Extended Bose–Hubbard model on the three-leg ladder at filling 1/2

Each site of the infinite three-leg ladder (A sites on the middle leg, B sites on the outer two) holds any number of bosons, n = b†b. An A site (1/3 of all) has 2 middle bonds and 2 rung bonds, and a B site has 2 outer bonds and 1 rung bond.
H = −Σ_middle K_ij − Σ_outer K_ij − ½ Σ_rung K_ij + 4 Σ_middle n_i n_j + 4 Σ_outer n_i n_j + 2 Σ_rung n_i n_j + Σ u_i, with K_ij = b_i†b_j + h.c. and u = 15n(n − 1).
Bound e, the lowest energy per site at mean density ⟨n⟩ = 1/2.

Bounds and percentage ranges are rounded outwards (lower ends down, upper ends up). Gaps and other percentages come from the printed numbers.

Anderson's bound writes H as a sum of overlapping cluster Hamiltonians h, each at least its lowest level. Single bonds need no chemical potential here. Each h conserves N = Σ n, so small N can be diagonalized (levels at or near the minimum are rounded down, to certified floors). For the tail of large N, h is bounded by a sum of one-site floors, since ±K_ij ≤ n_i + n_j, and n_i n_j ≥ 0.
A middle bond has h = −K₁₂ + 4n₁n₂ + (1/3)(u₁ + u₂). On |1, 1⟩, |2, 0⟩ (symmetrized) it is [4, −2; −2, 10]. For N = 0…2 the lowest levels are 0, −1.0001, 3.394. For whole n the floor is 5n² − 6n ≥ 9n − 10 on each end, so h ≥ 9N − 20, which is at least 7 from N = 3 on.
An outer bond has h = −K₁₂ + 4n₁n₂ + 0.4(u₁ + u₂). On |1, 1⟩, |2, 0⟩ (symmetrized) it is [4, −2; −2, 12]. For N = 0…2 the lowest levels are 0, −1.0001, 3.528. For whole n the floor is 6n² − 7n ≥ 10n − 11 on each end, so h ≥ 10N − 22, which is at least 8 from N = 3 on.
A rung bond, from A to B, has h = −½K₁₂ + 2n₁n₂ + (1/6)u₁ + 0.2u₂. On |0, 2⟩, |1, 1⟩, |2, 0⟩ it is [6, −½√2, 0; −½√2, 2, −½√2; 0, −½√2, 5]. For N = 0…2 the lowest levels are 0, −0.5001, 1.73. For whole n the floor is 2.5n² − 3n ≥ 5n − 6 on A and 3n² − 3.5n ≥ 5n − 5.5 on B, so h ≥ 5N − 11.5, which is at least 3.5 from N = 3 on.
So e ≥ 1/3 × (−1.0001) + 2/3 × (−1.0001) + 2/3 × (−0.5001) ≥ −1.334.

For the star of bonds around an A site, let h be 0.44u − 2.39n at the centre, plus the mean of 0.37u − 1.6n − K + 4n n_centre over its 2 middle neighbours, plus the mean of 0.26u − 0.8n − 0.54K + 1.44n n_centre over its 2 rung neighbours. For N = 0…6 the lowest levels are 0, −2.714, −2.632, −2.591, −2.7177, −0.144, 3.747. For whole n the floor is 6.6n² − 10.53n ≥ 3n − 6.93 on the centre, 2.775n² − 4.075n ≥ 3n − 4.3 on each of 2 tips and 1.95n² − 2.62n ≥ 3n − 3.67 on each of 2 tips, so h ≥ 3N − 22.87, which is at least −1.87 from N = 7 on.
For the star of bonds around a B site, let h be 0.46u − 2.54n at the centre, plus the mean of 0.41u − 2.05n − K + 4n n_centre over its 2 outer neighbours, plus 0.095u − 0.5n − 0.23K + 1.28n n_centre for its rung neighbour. For N = 0…5 the lowest levels are 0, −2.838, −2.661, −2.8456, −0.621, 3.079. For whole n the floor is 6.9n² − 10.67n ≥ 4.5n − 8.27 on the centre, 3.075n² − 4.6n ≥ 4.5n − 6.025 on each of 2 tips and 1.425n² − 2.155n ≥ 4.5n − 7.61 on one tip, so h ≥ 4.5N − 27.93, which is at least −0.93 from N = 6 on.
The stars add up to H with u replaced by u − 4.99n, so e ≥ 2.495 + 1/3 × (−2.7177) + 2/3 × (−2.8456) ≥ −0.308.

Trial states bound e from above. The best Gutzwiller product of one-site states that was found has a cell of 6 sites. On-site energy 0, neighbours' interaction 0 and hopping 0 give, allowing 0.001 for rounding errors, e ≤ 0.001. Products of clusters of 2 sites, holding 1/2 of the middle bonds and 1/2 of the outer bonds, give −0.076. Matrix-product states of bond dimension 2, 4, 8 and 12 give −0.059, −0.155, −0.171 and −0.172.

In the table, a cluster's bonds first have equal weights within a class, each with its share of its ends. Then each u, n, K_ij and n_i n_j gets its own weight. The chemical potential is optimized for every entry. Sectors up to the listed N (lower for a row's smaller clusters) are certified one by one, on symmetric states, which hold the lowest level by Perron–Frobenius. A double star is a bond and every bond that touches it. 'With all neighbours' adds every adjacent site, and all bonds among them. Gaps from the reweighted bounds to −0.172 are relative to T = 0.347, the size of the hopping energy in the matrix-product state.
clusters | sites | N ≤ | states in the largest sector | e ≥ (equal) | e ≥ (reweighted) | gap | seconds
bonds | 2, 2, 2 | 24 | 25 | −1.334 | −1.334 | 335% | 0.3
4-rings | 4 | 6 | 44 | −0.759 | −0.759 | 169% | 0.07
stars | 5, 4 | 8 | 175 | −0.351 | −0.305 | 38% | 0.3
two 4-rings on one bond | 6, 6 | 9 | 1036 | −0.505 | −0.285 | 33% | 1
sections 2 sites long | 6 | 9 | 518 | −0.735 | −0.735 | 162% | 0.2
double stars | 8, 6, 7 | 11 | 6036 | −0.327 | −0.253 | 23% | 5
bonds with all neighbours | 8, 6, 7 | 11 | 8334 | −0.407 | −0.252 | 23% | 6
sections 3 sites long | 9 | 13 | 51744 | −0.295 | −0.251 | 23% | 18

Once averaged over the lattice's symmetries, a state has the same ⟨n⟩, ⟨u⟩ and ⟨K⟩ throughout each class, and reweighting exploits that. The optimum of the equally weighted sections 3 sites long has these uncertified averages:
part | averages | its best share of the class's u or K
α: 4 B sites of degree 2 | ⟨n⟩ = 0.64, ⟨u⟩ = 0.015 | 0.43
β: 2 A sites of degree 3 | ⟨n⟩ = 0.36, ⟨u⟩ = 0.013 | 0.37
γ: 2 B sites of degree 3 | ⟨n⟩ = 0.37, ⟨u⟩ = 0.018 | 0.57
δ: 1 A site of degree 4 | ⟨n⟩ = 0.61, ⟨u⟩ = 0.014 | 0.63
4 rung bonds α–β | ⟨K⟩ = 0.24 | 0.25
4 outer bonds α–γ | ⟨K⟩ = 0.53 | 1.00
2 middle bonds β–δ | ⟨K⟩ = 0.49 | 1.00
2 rung bonds γ–δ | ⟨K⟩ = 0.13 | 0.75
After reweighting, ⟨u⟩ = 0.014 on B sites, ⟨u⟩ = 0.014 on A sites, ⟨K⟩ = 0.18 on rung bonds, ⟨K⟩ = 0.49 on outer bonds and ⟨K⟩ = 0.41 on middle bonds. Leaving the weights of n, of u or of the bonds unoptimized gives −0.287, −0.252 or −0.291. With all weights free, also making equivalent sites agree on every P(n) up to n = 4 adds nothing visible. At the reweighted optimum (−0.251) the 9-site cluster has N = 4 and 5 with weights 0.50 and 0.50. Thus −0.251 ≤ e ≤ −0.172, and the Gutzwiller bound is too high by 49% to 73% of T.

With the hopping scaled by s, using reweighted double stars:
s | e ≥ | Gutzwiller e ≤ | its largest |⟨b⟩|
1/4 | −0.013 | 0.001 | 0
1/2 | −0.054 | 0.001 | 0
3/4 | −0.133 | 0.001 | 0
5/4 | −0.413 | 0.001 | 0
3/2 | −0.604 | 0.001 | 0
2 | −1.049 | −0.251 | 0.59
As e is concave in s, the true hopping energy at s = 1 is at least (−0.604 + 0.172)/0.5 = −0.864 and at most (−0.172 + 0.054)/0.5 = −0.236.